Replacing the long-range repulsion in a C₁₂H₁₀ hydrocarbon with one square and one hexagon by a short-range lower bound

The molecule is C₁₂H₁₀, with the SMILES C=CC1=CC2=C(C=C2)C(=C)C1=C. Its 12 carbons, numbered in that order, have one π orbital each, and the 13 bonds are 1–2–…–8, 9–10, 11–12, 3–11, 5–8, 6–9 and 9–11. The Hamiltonian is H = −Σ tᵢⱼhᵢⱼ + U Σ nᵢ↑nᵢ↓ + Σ Vᵢⱼ(nᵢ − 1)(nⱼ − 1), where hᵢⱼ = Σσ (c†ᵢσ cⱼσ + h.c.) hops along a bond. The hopping tᵢⱼ is 2.6 eV on 1–2, 3–4, 9–10 and 11–12, 2.2 eV on 2–3, 3–11, 4–5, 6–9 and 9–11, and 2.4 eV on the other bonds, with U = 11.13 eV. The geometry is idealized as flat, with bonds of 1.4 Å, regular rings, radial bonds from the rings and 120° angles in the chains; 1–2–3–11 is trans. The last sum has each pair of atoms once. At r Å apart, Vᵢⱼ is the Mataga–Nishimoto form U/(1 + Ur/14.4) rounded to 0.01 eV, which at the shortest distances gives 5.35 eV at 1.40 Å, 4.40 eV at 1.98 Å and 3.87 eV at 2.425 Å.

E₀ is the lowest energy of this finite Pariser–Parr–Pople model with 12 π electrons. How much of the repulsion can a short-range model keep, while staying below it as an operator?

Bounds are rounded outwards (lower ones down, upper ones up), and the uniform repulsion W is rounded down. Errors come from the printed numbers.

Up to one-body terms the repulsion is ½Σᵢⱼ Vᵢⱼnᵢnⱼ, with Vᵢᵢ = U. Some of its rows are:
atom 1: 11.13, 5.35, 3.87, 3.52, 2.62, 2.27, 1.94, 2.13, 2.34, 1.95, 2.88, 2.62
atom 2: 5.35, 11.13, 5.35, 3.87, 2.88, 2.62, 2.13, 2.26, 2.88, 2.34, 3.87, 3.52
atom 3: 3.87, 5.35, 11.13, 5.35, 3.87, 3.52, 2.68, 2.81, 3.87, 2.88, 5.35, 3.87
atom 4: 3.52, 3.87, 5.35, 11.13, 5.35, 3.87, 3.10, 3.60, 3.52, 2.62, 3.87, 2.88
atom 5: 2.62, 2.88, 3.87, 5.35, 11.13, 5.35, 4.40, 5.35, 3.87, 2.88, 3.52, 2.62
atom 6: 2.27, 2.62, 3.52, 3.87, 5.35, 11.13, 5.35, 4.40, 5.35, 3.87, 3.87, 2.88

Put xᵢ = nᵢ − 1, so that Σxᵢ = 0; all eigenvalues below are on such neutral vectors. If V − W is positive semidefinite on them, dropping ½x·(V − W)x can only lower the energy. This is Onsager's argument, and it leaves the repulsion W and a one-body potential. The simpler model's ground state, tried in the full H, also gives an upper bound. A uniform on-site W can be as large as V's least eigenvalue, 4.413 eV, whose charge pattern is (0.07, −0.16, 0.37, −0.29, 0.37, −0.41, 0.21, −0.18, 0.41, −0.13, −0.40, 0.14). With W = 4.41 eV, the dropped term's mean in H's numerical ground state is spread over V's eigenvectors as follows.

eigenvalue v | ⟨x²⟩ along it | ½(v − 4.41)⟨x²⟩
4.413 | 0.5136 | 0.001
4.757 | 0.4444 | 0.077
4.920 | 0.4863 | 0.124
5.583 | 0.4282 | 0.251
5.843 | 0.3624 | 0.260
6.344 | 0.3166 | 0.306
6.816 | 0.3285 | 0.395
7.991 | 0.1505 | 0.269
8.889 | 0.1409 | 0.316
12.536 | 0.0644 | 0.262
15.203 | 0.0522 | 0.282

A small semidefinite program then chooses, for each of three ranges, a W that is positive semidefinite on neutral vectors and makes that mean nearly least, and V − W ⪰ 0 is checked exactly after rounding. The longest-ranged W is not shown. The table has each entry where some W isn't 0.

atom or pair | V | W on-site | W up to one bond
1 | 11.13 | 7.27 | 7.38
2 | 11.13 | 3.23 | 6.45
3 | 11.13 | 4.91 | 5.89
4 | 11.13 | 4.23 | 6.38
5 | 11.13 | 4.41 | 5.79
6 | 11.13 | 3.71 | 5.87
7 | 11.13 | 5.43 | 6.84
8 | 11.13 | 4.39 | 6.27
9 | 11.13 | 4.49 | 6.08
10 | 11.13 | 5.28 | 6.70
11 | 11.13 | 3.15 | 5.77
12 | 11.13 | 7.02 | 6.50
1–2 | 5.35 | 0 | 1.32
2–3 | 5.35 | 0 | 0.78
3–4 | 5.35 | 0 | 0.75
3–11 | 5.35 | 0 | 0.67
4–5 | 5.35 | 0 | 1.02
5–6 | 5.35 | 0 | 0.49
5–8 | 5.35 | 0 | 0.56
6–7 | 5.35 | 0 | 0.81
6–9 | 5.35 | 0 | 0.79
7–8 | 5.35 | 0 | 1.12
9–10 | 5.35 | 0 | 0.87
9–11 | 5.35 | 0 | 0.74
11–12 | 5.35 | 0 | 0.72

Each interacting model's energy is certified by Barta's inequality in Lieb's cone of spin-reflection-positive states, in about 4.8 s. The best determinant found, which breaks spin symmetry with |n↑ − n↓| up to 0.69, gives −19.790 eV, which is 2.288 eV above the last row's upper bound. Errors are measured from that bound, as shares of this correlation energy.

W | largest eigenvalue of V − W | dropped term's mean in H's state | Σ⟨nᵢ↑nᵢ↓⟩ in the simpler model | E₀ ≥ | E₀ ≤ | lower bound's error
none (Hartree) | 15.20 | 9.792 | degenerate | −35.565 | – | 589%
uniform on-site | 10.79 | 2.543 | 1.96 | −24.970 | −21.650 | 126%
on-site | 10.54 | 2.045 | 1.88 | −24.409 | −21.726 | 102%
up to one bond | 7.29 | 0.744 | 1.74 | −22.879 | −22.014 | 35%
up to two bonds | 4.48 | 0.467 | 1.70 | −22.567 | −22.056 | 21%
all of V | 0.00 | 0.000 | 1.64 | −22.079 | −22.078 | –

Cutting V off in the fluctuations x, while keeping the one-body potential, isn't safe. Taking U alone or U and the bonds' Vᵢⱼ as W leaves least eigenvalues of −6.72 and −8.15 eV in V − W, and gives energies of about −15.470 and −22.827 eV, the first of which is above E₀.